The transverse-field Ising model on a ring of 12 with one edge capped, at Γ = 2

With Pauli matrices on 13 sites, H = C − Γ Σ Xᵢ and C = Σ J ZᵢZⱼ over 14 bonds:
J = −1 on 1–2, 1–12, 1–13, 2–3, 2–13, 3–4, 4–5, 5–6, 6–7, 7–8, 8–9, 9–10, 10–11, 11–12
Bound the lowest energy E₀.

Bounds are rounded outwards (lower ones down, upper ones up), and the values g(b) are rounded down before they are summed. Errors come from the printed bounds.

C is least, −14, in 2 configurations, such as all up. So −14 − 13×2 = −40 ≤ E₀ ≤ −26, the energy with every X = 1. Give each site half of its bonds' energy, of size at most ½Σ|J|. Xᵢ anticommutes with that, so E₀ ≥ −11×√(2² + 1²) − 2×√(2² + 1.5²) ≥ −29.597.

No off-diagonal element is positive, so E₀ ≥ min Hψ/ψ over configurations, for any ψ > 0 (Barta). Take ψ = r^(C/2) with r = 0.783. If flipping site i raises C by 2bᵢ, then Hψ/ψ = Σ g(bᵢ) with g(b) = −b/2 − 2×0.783ᵇ, which is at least −2.461 at b = 3, −2.227 at 2, −2.066 at 1, −2 at 0, −2.055 at −1, −2.263 at −2, −2.667 at −3. The worst configuration at each value of C:
C | configurations | down spins of the worst | Hψ/ψ
−14 | 2 | {} | 2g(3) + 11g(2) ≥ −29.419
−10 | 112 | {4} | 2g(3) + 8g(2) + 2g(0) + g(−2) ≥ −29.001
−8 | 44 | {1} | 9g(2) + g(1) + 2g(0) + g(−3) ≥ −28.776
−6 | 770 | {4,6} | 2g(3) + 6g(2) + 2g(0) + 3g(−2) ≥ −29.073
−4 | 660 | {2,4} | 7g(2) + g(1) + 2g(0) + 2g(−2) + g(−3) ≥ −28.848
−2 | 1584 | {4,6,8} | 2g(3) + 4g(2) + 2g(0) + 5g(−2) ≥ −29.145
0 | 1848 | {2,4,6} | 5g(2) + g(1) + 2g(0) + 4g(−2) + g(−3) ≥ −28.92
2 | 1254 | {4,6,8,10} | 2g(3) + 2g(2) + 2g(0) + 7g(−2) ≥ −29.217
4 | 1320 | {2,4,6,8} | 3g(2) + g(1) + 2g(0) + 6g(−2) + g(−3) ≥ −28.992
6 | 352 | {3,5,7,9,11} | g(3) + g(2) + g(1) + g(0) + 9g(−2) ≥ −29.121
8 | 220 | {2,4,6,8,10} | g(2) + g(1) + 2g(0) + 8g(−2) + g(−3) ≥ −29.064
10 | 22 | {1,2,3,5,7,9,11} | g(1) + g(0) + g(−1) + 10g(−2) ≥ −28.751
12 | 4 | {1,3,5,7,9,11} | g(0) + g(−1) + 10g(−2) + g(−3) ≥ −29.352
So Barta's bound is E₀ ≥ −29.419.

The eigenvector certifies −27.88426 ≤ E₀ ≤ −27.88425. It has mean X ≈ 0.92, and weight ≈ 0.0094 on the 2 minima of C. Optimized Barta and Rayleigh bounds, with sizes counted after symmetry, and errors from that upper end relative to the 1.88425 that it gains below −26:
  log ψ ∝ C (1 parameter): −29.390 (80%) and −27.845 (2.1%)
  a weight per bond (8 parameters): −29.252 (73%) and −27.848 (1.9%)
  + ZᵢZⱼ at distance 2 (15 parameters, 0.2 s): −28.287 (21%) and −27.8813 (0.16%)
  + all ZᵢZⱼ (42 parameters, 0.5 s): −28.003 (6.3%) and −27.88386 (0.021%)
  + any function of each bᵢ (43 parameters, 0.8 s): −27.956 (3.8%) and −27.88413 (<0.01%)
Minimizing ⟨H⟩ subject only to ⟨O†O⟩ ≥ 0 needs no enumeration. It gives −27.975 (4.8%; 133 moments) with O spanned by 1 and single Paulis, −27.975 (4.8%; 251 moments) with bond ZZ too and −27.8862 (0.10%; 1423 moments, 1 s) with all bond strings.

The two simple lower bounds at other fields, each retuned:
Γ | anticommutation ≥ | r | Barta ≥ | E₀ ≤
0.25 | −14.38 | 0.36 | −14.38 | −14.19
1 | −19.17 | 0.638 | −19.00 | −17.31
3 | −41.50 | 0.847 | −41.33 | −40.22
10 | −130.78 | 0.951 | −130.72 | −130.35